Barta bounds for the odd (0,1) level of charges 2 and 1 in a plane at R = 1.5

An electron in ℝ² has H = −½Δ − 2/r_A − 1/r_B in atomic units, with A and B fixed 1.5 apart. With ξ = (r_A+r_B)/1.5 and η = (r_B−r_A)/1.5, the odd (0,1) state is y f(ξ)g(η), y being the coordinate across the axis, where f has no node and g has one node. We enclose its energy E without any integral.

Bounds are rounded outwards (lower ones down, upper ones up). Gaps come from the printed bounds.

For E = −(8/9)p², 2r_Ar_B(H−E) acts on fg as the sum of
X = −(ξ²−1)∂² − 3ξ∂ + p²(ξ²−1) − 4.5ξ and Y = −(1−η²)∂² + 3η∂ + p²(1−η²) − 1.5η.
X's lowest eigenvalue α and Y's second β grow with p and cancel at this level, so α + β ≥ 0 at some p proves E ≥ −(8/9)p². Barta's inequality, applied between the nodes, keeps them within the ranges of Xf/f and Yg/g for trial functions with the right numbers of nodes. These ratios have poles unless Xf and Yg vanish at the nodes.

From below, take p = 0.9335, t = (ξ−1)/(ξ+1) in [0,1), and f = (ξ+1)^(0.911) e^(−0.9335ξ)h(t). Then Xf/f has the term (1.867×2.411 − 4.5)ξ ≥ 0.001337, and the rest is −3.0673 − 1.2854t − [t(1−t)²h″ + (1.5 − 3.912t − 1.322t²)h′]/h. Put h = exp(∫v dt) with v = 0.264. That makes the rest
−3.4633 − 0.3223t + 0.4884t² − 0.0697t³,
whose turning and end values are −3.4633 at t = 0, −3.5193 at 0.36 and −3.3670 at 1. Adding the ξ term's 0.001337, α ≥ −3.519.
Put g = (η−0.206)exp(∫v dη) with v = ℓ + (η−0.206)(0.129 − 0.011η), where ℓ ≈ 0.3227 has the least degree that makes Yg vanish at 0.206. Then Yg/g = 0.8714 − 1.5η − 0.8714η² − (1−η²)(0.2190 + 0.0557η + 0.0107η² − 0.0029η³ + 0.0001η⁴) + 3η(0.2961 + 0.1313η − 0.011η²) − (−2.8749 − 0.6674η − 0.258η² + 0.022η³), the last bracket coming from differentiating the factor (η−0.206). That is
3.5274 + (6×10⁻⁶)η − 0.0114η² + 0.0036η³ + 0.0106η⁴ − 0.0029η⁵ + 0.0001η⁶,
whose turning and end values are 3.5260 at η = −1, 3.5235 at −0.76, 3.5274 at 0.0003, 3.5252 at 0.68 and 3.5275 at 1. So β ≥ 3.523, α + β ≥ 0.004, and E ≥ −(8/9)(0.9335)² ≥ −0.7746. Here and below, coefficients are shown rounded, but each step and value uses the exact ones.

From above, take p = 0.922, and f = (ξ+1)^(0.94) e^(−0.922ξ)h(t). Then Xf/f has the term (1.844×2.44 − 4.5)ξ ≤ −0.00064, and the rest is −3.143 − 1.354t − [t(1−t)²h″ + (1.5 − 3.808t − 1.38t²)h′]/h. Put h = exp(∫v dt) with v = 0.261. That makes the rest
−3.535 − 0.428t + 0.496t² − 0.068t³,
whose turning and end values are −3.535 at t = 0, −3.633 at 0.48 and −3.534 at 1. Adding the ξ term's −0.00064, α ≤ −3.53.
Put g = (η−0.205)exp(∫v dη) with v = ℓ + (η−0.205)(0.126 − 0.01η), where ℓ ≈ 0.321 has the least degree that makes Yg vanish at 0.205. Then Yg/g = 0.850 − 1.5η − 0.850η² − (1−η²)(0.215 + 0.056η + 0.010η² − 0.003η³ + 0.0001η⁴) + 3η(0.295 + 0.128η − 0.01η²) − (−2.880 − 0.662η − 0.252η² + 0.02η³)
= 3.515 − 0.008η − 0.009η² + 0.008η³ + 0.010η⁴ − 0.003η⁵ + 0.0001η⁶,
whose turning and end values are 3.518 at η = −1, 3.516 at −0.67, 3.516 at −0.39, 3.509 at 0.66 and 3.513 at 1. So β ≤ 3.52, α + β ≤ −0.01, and E ≤ −(8/9)(0.922)² ≤ −0.755.

At p = 0.9335, α's floor −3.519 becomes −4.36 without the coefficient 0.264. At p = 0.9335, β's floor 3.523 becomes 3.07 with the node 0.206 at 0.156, 3.18 with the node 0.206 at 0.256, 3.05 without the coefficient 0.129 and 3.486 without the coefficient −0.011. Without (ξ+1)^(0.911), Xf/f would fall like −1.6995ξ and give no bound.

Tuning p, the nodes and the polynomials in the two exponents, of the listed degrees in t and η, gives these bounds on E. It starts from a fit to the finite-difference results below. The slack is how far the floors lie under α and β at the true p.
degrees | lower | upper | gap/(−E) | slack under α, β | time
0, 1 | −0.970 | −0.628 | 44% | 0.8, 0.4 | 30 ms
0, 2 | −0.889 | −0.679 | 27% | 0.8, 0.02 | 60 ms
1, 3 | −0.774 | −0.758 | 2.1% | 0.01, 0.0008 | 80 ms
1, 4 | −0.774 | −0.759 | 1.9% | 0.01, 0.0002 | 90 ms
2, 5 | −0.77182 | −0.77139 | 0.056% | 0.002, 2×10⁻⁶ | 80 ms
3, 7 | −0.771559 | −0.771530 | 0.0038% | 3×10⁻⁵, <10⁻⁶ | 0.1 s
4, 9 | −0.7715540 | −0.7715527 | 0.00017% | 5×10⁻⁶, <10⁻⁶ | 0.1 s

Finite differences, uncertified, give E ≈ −0.771553 and α = −β ≈ −3.523, with g vanishing at η ≈ 0.206.